The scattering length of the finite-range potential (1 − r)²(1 + 2r) in the s wave, bounded by its Born series

In the continuum in three dimensions, H = −∇² + g v(r) (ħ = 1, mass ½), with v(r) = (1 − r)²(1 + 2r) for r < 1 and v = 0 beyond. At zero energy and ℓ = 0 the radial function R approaches 1 − a/r. How tightly do N Born terms confine a at g = −8 and g = 12, and what changes with ℓ = 1?

Bounds are rounded outwards (lower ones down, upper ones up), as is the limit on the eigenvalues x, but coefficients in formulas go to the nearest. Percentages, except shares of μ, come from the printed numbers.

Expand R = Σ(−g)ⁿfₙ from the free solution f₀ = 1. Later orders are bounded and solve −fₙ₊₁″ − 2fₙ₊₁′/r = v fₙ with fₙ₊₁′(1) = −fₙ₊₁(1). Then a = m₀g − m₁g² + m₂g³ − …, with mₙ = fₙ₊₁(1).

v f₀ = 1 − 3r² + 2r³
f₁ = 3/20 − r²/6 + 3r⁴/20 − r⁵/15
m₀ = 1/15 ≈ 0.06666667
v f₁ = 3/20 − 37r²/60 + 3r³/10 + 13r⁴/20 − 2r⁵/5 − 9r⁶/20 + r⁷/2 − 2r⁸/15
f₂ = 907/50400 − r²/40 + 37r⁴/1200 − r⁵/100 − 13r⁶/840 + r⁷/140 + r⁸/160 − r⁹/180 + r¹⁰/825
m₁ = 57/7700 ≈ 0.007402597
v f₂ = 907/50400 − 1327r²/16800 + 907r³/25200 + 127r⁴/1200 − 3r⁵/50 − 907r⁶/8400 + 83r⁷/840 + 183r⁸/5600 − 73r⁹/1260 − 601r¹⁰/184800 + 7r¹¹/240 − 73r¹²/4950 + 2r¹³/825
f₃ = 899623/432432000 − 907r²/302400 + 1327r⁴/336000 − 907r⁵/756000 − 127r⁶/50400 + 3r⁷/2800 + 907r⁸/604800 − 83r⁹/75600 − 183r¹⁰/616000 + 73r¹¹/166320 + 601r¹²/28828800 − r¹³/6240 + 73r¹⁴/1039500 − r¹⁵/99000
m₂ = 11441/13513500 ≈ 0.0008466348
m₃ ≈ 0.00009715775, m₄ ≈ 0.00001115452, m₅ ≈ 1.280708×10⁻⁶, m₆ ≈ 1.470460×10⁻⁷

These are moments of a positive measure μ on the eigenvalues x of the Birman–Schwinger kernel K = √v (−∇²)⁻¹ √v, and a = ∫ g dμ/(1 + gx). Here Tr K = 3/20 = 0.15 and Tr K² = 17/1260 ≈ 0.013492, which exceeds each x², so 0 < x < 1/8.6. For g > −8.6, Jensen's inequality for dμ shows that (g/15)/(1 + 171g/1540) is below a for repulsion and above it for attraction. For x dμ it gives a ≤ g/15 − (57g²/7700)/(1 + 11441g/100035). For (1 − 8.6x)dμ, whose mean is (m₁ − 8.6m₂)/(m₀ − 8.6m₁) = 8212/202995, it gives a ≥ 0.00460720g/(1 + 8212g/202995) + 0.0620595g/(1 + 5g/43). With m₀m₂ − m₁² ≈ 1.6439×10⁻⁶, m₀m₃ − m₁m₂ ≈ 2.0989×10⁻⁷ and m₁m₃ − m₂² ≈ 2.4292×10⁻⁹, the two-point Gauss rule sharpens the first formula to (g/15 + 0.00110927g²)/(1 + 0.127678g + 0.00147771g²). Decimals are shown rounded, while these formulas, the Born sums and the bounds use unrounded ones. The tables use such rules for N moments, fixing nodes at the ends of the range as needed (Radau, Lobatto), and gaps are relative to a as found by direct integration.

At g = −8 the sector has no bound state, since 8 < 8.6:
N | Born sum | lower | upper | gap
1 | −0.5333 | −7.65 | −0.53 | 113%
2 | −1.007 | −7.33 | −4.77 | 40%
3 | −1.441 | −7.18 | −6.10 | 17%
4 | −1.839 | −6.95 | −6.3204 | 10%
5 | −2.204 | −6.377 | −6.32479 | 0.83%
6 | −2.540 | −6.3272 | −6.3249646 | 0.035%
7 | −2.848 | −6.324992 | −6.324966564 | 0.00040%
Direct integration (uncertified) gives −6.324966601, so the four-term sum misses by 71% and the Gauss rule by 0.072%.

At g = 12 the series diverges, its radius being below m₀/m₁ ≈ 9.006:
N | Born sum | lower | upper | gap
1 | 0.8000 | 0.333 | 0.800 | 134%
2 | −0.2660 | 0.3429 | 0.3550 | 3.5%
3 | 1.197 | 0.3481 | 0.3507 | 0.74%
4 | −0.8177 | 0.349639 | 0.35012 | 0.14%
5 | 1.958 | 0.349649 | 0.3496619 | 0.0037%
Direct integration (uncertified) gives 0.3496607, so the upper bound has 95% of the slack at N = 4.

With ℓ = 1, R approaches r − a/r², R/r = Σ(−g)ⁿfₙ, f₀ = 1 and −fₙ₊₁″ − 4fₙ₊₁′/r = v fₙ with fₙ₊₁′(1) = −3fₙ₊₁(1):
v f₀ = 1 − 3r² + 2r³
f₁ = 1/20 − r²/10 + 3r⁴/28 − r⁵/20
m₀ = 1/140 ≈ 0.007142857
v f₁ = 1/20 − r²/4 + r³/10 + 57r⁴/140 − r⁵/4 − 9r⁶/28 + 51r⁷/140 − r⁸/10
f₂ = 83/50400 − r²/200 + r⁴/112 − r⁵/400 − 19r⁶/2520 + r⁷/280 + 9r⁸/2464 − 17r⁹/5040 + r¹⁰/1300
m₁ = 281/1801800 ≈ 0.0001559552
m₂ ≈ 3.923520×10⁻⁶, m₃ ≈ 1.020893×10⁻⁷
Now Tr K = 1/20 = 0.05 and Tr K² = 1/1260 ≈ 0.00079365, so 0 < x < 1/35. For g > −35, 0.00274850g/(1 + 13697g/1238280) + 0.00439436g/(1 + g/35) ≤ a ≤ g/140 − (281g²/1801800)/(1 + 0.0251580g). At g = −8 that is −0.069694 ≤ a ≤ −0.069639, around the integrated −0.06966233, a gap of 0.079% instead of 17%. The Gauss rule (g/140 + 0.0000703331g²)/(1 + 0.0316804g + 0.000142407g²) gives a ≤ −0.06966196. Numerically, the largest x is 1/37.91 instead of 1/8.710, and its share of μ 77% instead of 96%.